Bounds on the magnetization curve of the spin-1/2 Heisenberg antiferromagnet on the hyperkagome lattice

Spins 1/2 sit on the infinite hyperkagome lattice (corner-sharing triangles in three dimensions). Its 3D cell has six sites (A1 to A6), and A4(0,1,0) is A4 shifted by (0,1,0) cells. Each cell's twelve bonds are equivalent, with J = 1: A1–A2, A1–A3, A1–A4, A1–A5, A2–A4(0,1,0), A2–A5, A2–A6(1,1,0), A3–A4, A3–A5(0,0,1), A3–A6, A4–A6(1,0,0), A5–A6(0,0,−1).
H = Σ J Sᵢ·Sⱼ − h Σ Sᶻᵢ counts each bond once, with ħ = 1. Bound the ground-state energy per site e at every h ≥ 0, and the field h* at which all spins become polarized.

Decimal bounds and ranges are rounded outwards (lower ends down, upper ends up). Gaps come from the rounded bounds.

Let c be the mean of ⟨S·S⟩ over the bonds, and m that of ⟨Sᶻ⟩. Then e = 2c − hm. A piece with total spin T has Tᶻ ≤ T, so any rising line under its levels, plotted against T, is an operator inequality in Tᶻ. Averaged over the piece's symmetry copies, it holds for these means in any state. S₁, S₂, … are a piece's spins as listed, and a sum of spins shares its letter with its quantum number.

The bond A1–A2 has levels −3/4, 1/4 at T = 0, 1, so c ≥ max[−3/4, 2m − 3/4].
(a) On the triangle {A1, A2, A5}, T = S₁+S₂+S₃ gives S₁·S₂ + S₁·S₃ + S₂·S₃ = (1/2)T(T+1) − 9/8. Its lowest level for each T is −3/4, 3/4 at T = 1/2, 3/2, and Tᶻ averages to 3m. So
  3c ≥ max[−3/4, (9/2)m − 3/2].

Minimizing e under these, with c ≤ 1/4 and |m| ≤ 1/2, gives a broken line:
h | optimal c | optimal m | e ≥
0 to 3 | −1/4 | 1/6 | −1/2 − (1/6)h
above 3 | 1/4 | 1/2 | 1/2 − (1/2)h
As e is concave in h, and its slope is at least −1/2, only the corners need proof, each by a positive combination of the inequalities:
  h = 0: e = 2c ≥ −1/2
  h = 3: e = (2c − 3m) ≥ −1

Trial states give upper bounds. In the cone state the spins have azimuth 0° at A1, 120° at A2, 120° at A3, 240° at A4, 240° at A5, 0° at A6 in every cell, and one polar angle θ. So e ≤ −(1/4) sin²θ + (1/2) cos²θ − (1/2)h cos θ, which is least at cos θ = (1/3)h, up to 1.
State 1 has A1 and A6 down and the rest up: c = −1/12 and m = 1/6, so e ≤ −1/6 − (1/6)h.
State 2 has all spins up: c = 1/4 and m = 1/2, so e ≤ 1/2 − (1/2)h.

The pieces are added one at a time below. Gaps are relative to 0.250, the size of the trial energy at h = 0. The last column is what the inequalities allow once e is at most the trial energy, before that is rounded.
h | e ≥ from bonds | with (a) | e ≤ | gap | m over its saturated value
0 | −1.500 | −0.500 | −0.250 (cone) | 100% | ≤ 0.50
0.5 | −1.500 | −0.584 | −0.270 (cone) | 126% | ≤ 0.59
1 | −1.500 | −0.667 | −0.333 (state 1) | 134% | ≤ 0.67
1.5 | −1.500 | −0.750 | −0.437 (cone) | 125% | ≤ 0.75
2 | −1.500 | −0.834 | −0.583 (cone) | 100% | 0.08 to 0.84
2.5 | −1.500 | −0.917 | −0.770 (cone) | 59% | 0.21 to 0.92

Above h = 3 the lower bound equals the polarized state's energy, so h* ≤ 3. The cone is lower than that state up to h = 3. So h* = 3 exactly.